Diffusion coefficient of a generalized exclusion process with up to 2 particles a site

Each site of an infinite chain holds 0 to 2 particles. Strings of adjacent sites change at these rates:
10 ⇌ 01: 4 both ways
11 ⇌ 02: 3/2 forward, 3 back
20 ⇌ 11: 3 forward, 3/2 back
21 ⇌ 12: 4 both ways
In equilibrium the sites are independent, and 0, 1, 2 have probabilities 8/13, 4/13, 1/13. Particles are conserved, so there is no gap: if nothing else is conserved, hydrodynamics predicts that a wave of small wave number k relaxes at the rate Dk². Bound the Green–Kubo coefficient D.

Bounds are rounded outwards (lower ones down, upper ones up). Percentages come from the printed bounds, and the one after “at least” is rounded down.

The density is 6/13, and the particle number's variance per site is χ = 68/169. By the Varadhan–Spohn formula, Dχ is the infimum of ΣPc(d + δG)². The sum is over the forward moves, of probability P, rate c and particle displacement d, and δG is the change in any weighted count G of local patterns. G = 0 gives Dχ ≤ (32/169)(4) + (16/169)(3/2) + (8/169)(3) + (4/169)(4) = 192/169, so D ≤ 48/17.

Upper bounds. Let N count a pattern, with * for any site. Scaling one count optimally removes b²/A, where b = ΣPc·d·δG and A = ΣPc·δG². For G = N(12) − N(21), the flux Pc, in units of 1/28561, splits by (d, δG) as (1, −1): 2880, (1, 0): 23680, (1, 1): 4736, (1, 2): 1152. The distinct gains from a pattern of up to 3 sites that contains no 0, alone or less its mirror image:
G | b | A | D ≤
N(12) | 160/2197 | 0.1798 | 2.751
N(112) | 640/28561 | 0.07869 | 2.808
N(122) | 160/28561 | 0.01813 | 2.820
N(12) − N(21) | 320/2197 | 0.4280 | 2.701
N(112) − N(211) | 0.04482 | 0.1522 | 2.791
N(122) − N(221) | 320/28561 | 0.02839 | 2.813
Together, N(12) − N(21) and N(1*2) − N(2*1) have A = [[12224,−3584], [−3584,13696]]/28561 and b = (320/2197, 0). The weights −A⁻¹b = (−0.369, −0.0965) remove b·A⁻¹b, and give D ≤ 2.691.

Lower bounds. Take other reversible rates a, of either sign, on the same moves, such that forward minus backward rates in a window equal h(window less its last site) − h(window less its first). Then ΣPa·δG = 0 for every G, and Cauchy–Schwarz gives Dχ ≥ (ΣPad)²/Σ(Pa²/c).
With each rule padded to 2 sites, take a = 2 for 10→01, 1 for 11→02, 2 for 20→11, and otherwise 0. Then h = 2[1] + 2[2], where brackets test a pattern. So Dχ ≥ (96/169)²/(160/507), and D ≥ 216/85.
With each rule padded to 4 sites, take a = 12 for 0100→0010, 12 for 0101→0011, 10 for 0102→0012, 12 for 1100→1010, 12 for 1101→1011, 10 for 1102→1012, 10 for 2100→2010, 10 for 2101→2011, 8 for 2102→2012, 5 for 0110→0020, 7 for 0111→0021, 8 for 0112→0022, 4 for 1110→1020, 6 for 1111→1021, 7 for 1112→1022, 2 for 2110→2020, 4 for 2111→2021, 5 for 2112→2022, 10 for 0200→0110, 8 for 0201→0111, 4 for 0202→0112, 14 for 1200→1110, 12 for 1201→1111, 8 for 1202→1112, 16 for 2200→2110, 14 for 2201→2111, 10 for 2202→2112, 4 for 0210→0120, 8 for 0211→0121, 6 for 0212→0122, 8 for 1210→1120, 12 for 1211→1121, 10 for 1212→1122, 6 for 2210→2120, 10 for 2211→2121, 8 for 2212→2122. Then h = 12[*1*] − 2[*12] + 10[*2*] + 4[*21] + 6[*22] + 2[1*2] − 3[111] − 6[112] + 4[12*] − 6[122] + 2[2*1] + 6[2*2] − 2[21*] − 6[211] − 6[212] + 6[22*] − 6[221] − 12[222]. So Dχ ≥ (7424/2197)²/(10.607), and D ≥ 2.675.

Optimizing over all patterns, or all such rates, within a window:
sites | independent choices of a | D ≥ | D ≤ | seconds
2 | 2 | 2.543 | 2.701 | <0.01
3 | 2 | 2.543 | 2.6902 | 0.01
4 | 8 | 2.677 | 2.6890 | 0.1
5 | 16 | 2.6803 | 2.6888 | 1
6 | 54 | 2.6872 | – | 0.6

So 2.6872 ≤ D ≤ 2.6888, a width of 0.060% of the upper bound. The uncorrelated estimate G = 0 is too high by at least 5.0%. With the same rates at other densities (a on 5 sites, G on 4):
density | bound from G = 0 | D ≥ | D ≤
38/685 | 3.751 | 3.745 | 3.746
14/85 | 3.382 | 3.347 | 3.350
30/29 | 2.537 | 2.295 | 2.310
198/125 | 2.882 | 2.754 | 2.763